Bounds on ground-state correlations in the spinless t–V model on the chain of corner-sharing tetrahedra at n = 1/2

Spinless fermions move on an infinite one-dimensional lattice with sites A, B and C in each cell. Each cell's bonds, with the far end's cell offset in brackets, are of three types:
  α: A–B, A–C, B–A(1), C–A(1)
  β: B–C
  γ: A–A(1)
Coordination numbers are 6 for A, and 3 for B and C.

  H = Σ_bonds [−t T_ij + V q_i q_j],

with T_ij = c†_i c_j + h.c. and q_i = n_i − ½. Here t = 1 and V = 2. There are n = 1/2 fermions per site, or 3/2 per cell, and e is the ground-state energy per site. What can be proved about ⟨q(A0) q(A1)⟩ and ⟨q(A0)⟩ and about other local means, in any ground state averaged over the translations and point symmetries of H? Sites are named by position, so B1 is site B of cell 1.

Bounds and proved ranges are rounded outwards (lower ends down, upper ends up). Percentages and ratios come from the printed numbers.

The state's expectation values (moments) have the given density, and obey four more kinds of constraint. Minimizing and maximizing a mean over all symmetric moments that do so is a semidefinite program, whose dual certifies the range.

Positivity: ⟨O†O⟩ ≥ 0 for every O on one bond, and for all linear combinations of the following. Operators are taken from windows: those of radius 0 to 5, counted in bonds, around the site A0 hold 1, 7, 13, 19, 25 and 31 sites. The largest supplies c_i. That of radius 2 supplies n_i; c†_i c_j; c_i c_j; q_i c_j. Here a pair i, j is a bond. Adjoints are included. Positivity is also imposed for all O on the sites A0 B0 C0 A1 B1 C1 A2. These involve 818 moments and give e ≥ −0.9160.

Energy: a ground state lies below every trial state. Uncorrelated sites, filled at random, have energy 0. A Hartree–Fock state in a doubled cell (densities that differ by up to 0.70 on equivalent sites) gives e ≤ −0.8916. A matrix-product state of bond dimension 16 gives e ≤ −0.8924. So the moments' energy is held below −0.8924.

Stationarity: ⟨[H, O]⟩ = 0 for every number-conserving O. A search among O of low degree gave 17 independent equations with no new moments, raising the bound to −0.9148. Examples follow.
O = c†_i c_j − h.c., with i = B1, j = A1, gives after merging equivalent terms
  −2⟨q(A1)⟩ + 2⟨q(B1)⟩ + ⟨T(B1,C1)⟩ − ⟨T(A1,A2)⟩ + ⟨T(A0,B1)⟩ + ⟨T(B0,B1)⟩ + ⟨T(C0,B1)⟩ − 2⟨q(A0) T(A1,B1)⟩ − 2⟨q(B0) T(A1,B1)⟩ − 2⟨q(C0) T(A1,B1)⟩ = 0.
From the best trial state's unrounded means these terms are about −0.19, −0.09, 0.91, −0.30, −0.07, −0.03, −0.03, −0.19, −0.003 and −0.003, which cancel to two decimals. Without stationarity, the moments found at the lowest and highest ⟨q(A0) q(A1)⟩ make it 0.20 and 0.001.
O = q_k c†_i c_j − h.c., with i = B1, j = A1, k = C1, gives after merging equivalent terms
  −2⟨q(A1) q(B1)⟩ + 2⟨q(B1) q(C1)⟩ + ⟨q(A1) T(B1,C1)⟩ − ⟨q(B1) T(A1,A2)⟩ + ⟨q(B1) T(A0,C1)⟩ + ⟨q(B1) T(B0,C1)⟩ + ⟨q(C1) T(B0,B1)⟩ − ⟨T(A1,B1) T(C1,A2)⟩ − 2⟨q(A0) q(B1) T(A1,C1)⟩ − 2⟨q(B0) q(B1) T(A1,C1)⟩ − 2⟨q(B0) q(C1) T(A1,B1)⟩ = 0.
From the best trial state's unrounded means these terms are about 0.044, −0.407, 0.049, 0.003, 0.034, 0.014, 0.014, 0.149, 0.096, 0.002 and 0.002, which cancel to three decimals. Without stationarity, the moments found at the lowest and highest ⟨q(A0) q(A1)⟩ make it −0.10 and 0.08.

Stability: the state is a ground state of H − μN for some chemical potential μ, so ⟨O†[H − μN, O]⟩ ≥ 0. This is imposed for linear combinations of one-site operators from the window of radius 2. Since μ is unknown, they have to conserve N. For Hermitian O it is the sum rule ⟨[O, [H, O]]⟩ ≥ 0:
  O = q(A0) gives 4⟨T(A0,B0)⟩ + 2⟨T(A0,A1)⟩ ≥ 0.

The table has the proved ranges as constraints are added, and then as some are weakened again.
constraints | ⟨q(A0) q(A1)⟩ | ⟨q(A0)⟩ | seconds
single bonds and energy | −0.250 to 0.250 | −0.461 to 0.461 | <0.1
positivity and energy | −0.183 to 0.024 | −0.156 to 0.139 | 7
+ stationarity | −0.160 to 0.013 | −0.146 to 0.119 | 7
+ stability | −0.160 to 0.013 | −0.146 to 0.119 | 8
no energy ceiling | −0.247 to 0.250 | −0.384 to 0.437 | 7
no energy ceiling and no stability | −0.247 to 0.250 | −0.451 to 0.440 | 6
For ⟨q(A0) q(A1)⟩, stationarity narrows the range by 16%. With no ceiling it is 2.9 times as wide. For ⟨q(A0)⟩, stationarity narrows the range by 10%. With no ceiling it is 3.1 times as wide, and there stability cuts 7.9% of the range.

With all constraints, the proved ranges are these, beside uncertified values.
mean | bonds apart | proved range | best trial state | mean field
⟨q(A0)⟩ | 0 | −0.146 to 0.119 | 0.093 | 0.094
⟨q(B0)⟩ | 0 | −0.060 to 0.073 | −0.047 | −0.047
⟨T(A0,A1)⟩ | 1 | −0.069 to 0.551 | 0.303 | 0.292
⟨T(B0,C0)⟩ | 1 | 0.200 to 0.952 | 0.907 | 0.906
⟨T(A0,B0)⟩ | 1 | 0.093 to 0.413 | 0.153 | 0.156
⟨T(A0,A2)⟩ | 2 | −0.281 to 0.224 | −0.036 | −0.034
⟨T(A0,B1)⟩ | 2 | −0.192 to 0.064 | −0.068 | −0.066
⟨T(B0,C1)⟩ | 2 | −0.434 to 0.218 | −0.029 | −0.030
⟨q(A0) q(A1)⟩ | 1 | −0.160 to 0.013 | −0.136 | −0.135
⟨q(A0) q(B0)⟩ | 1 | −0.096 to −0.007 | −0.022 | −0.022
⟨q(B0) q(C0)⟩ | 1 | −0.226 to 0.004 | −0.203 | −0.203
⟨q(A0) q(A2)⟩ | 2 | −0.107 to 0.162 | 0.129 | 0.131
⟨q(A0) q(B1)⟩ | 2 | −0.053 to 0.070 | −0.005 | −0.006
⟨q(B0) q(B1)⟩ | 2 | −0.096 to 0.100 | 0.001 | 0.001

The ranges exclude none of the mean-field values. The energy itself is known to 2.5% of the 0.8924 gained over the uncorrelated sites: −0.9148 ≤ e ≤ −0.8924.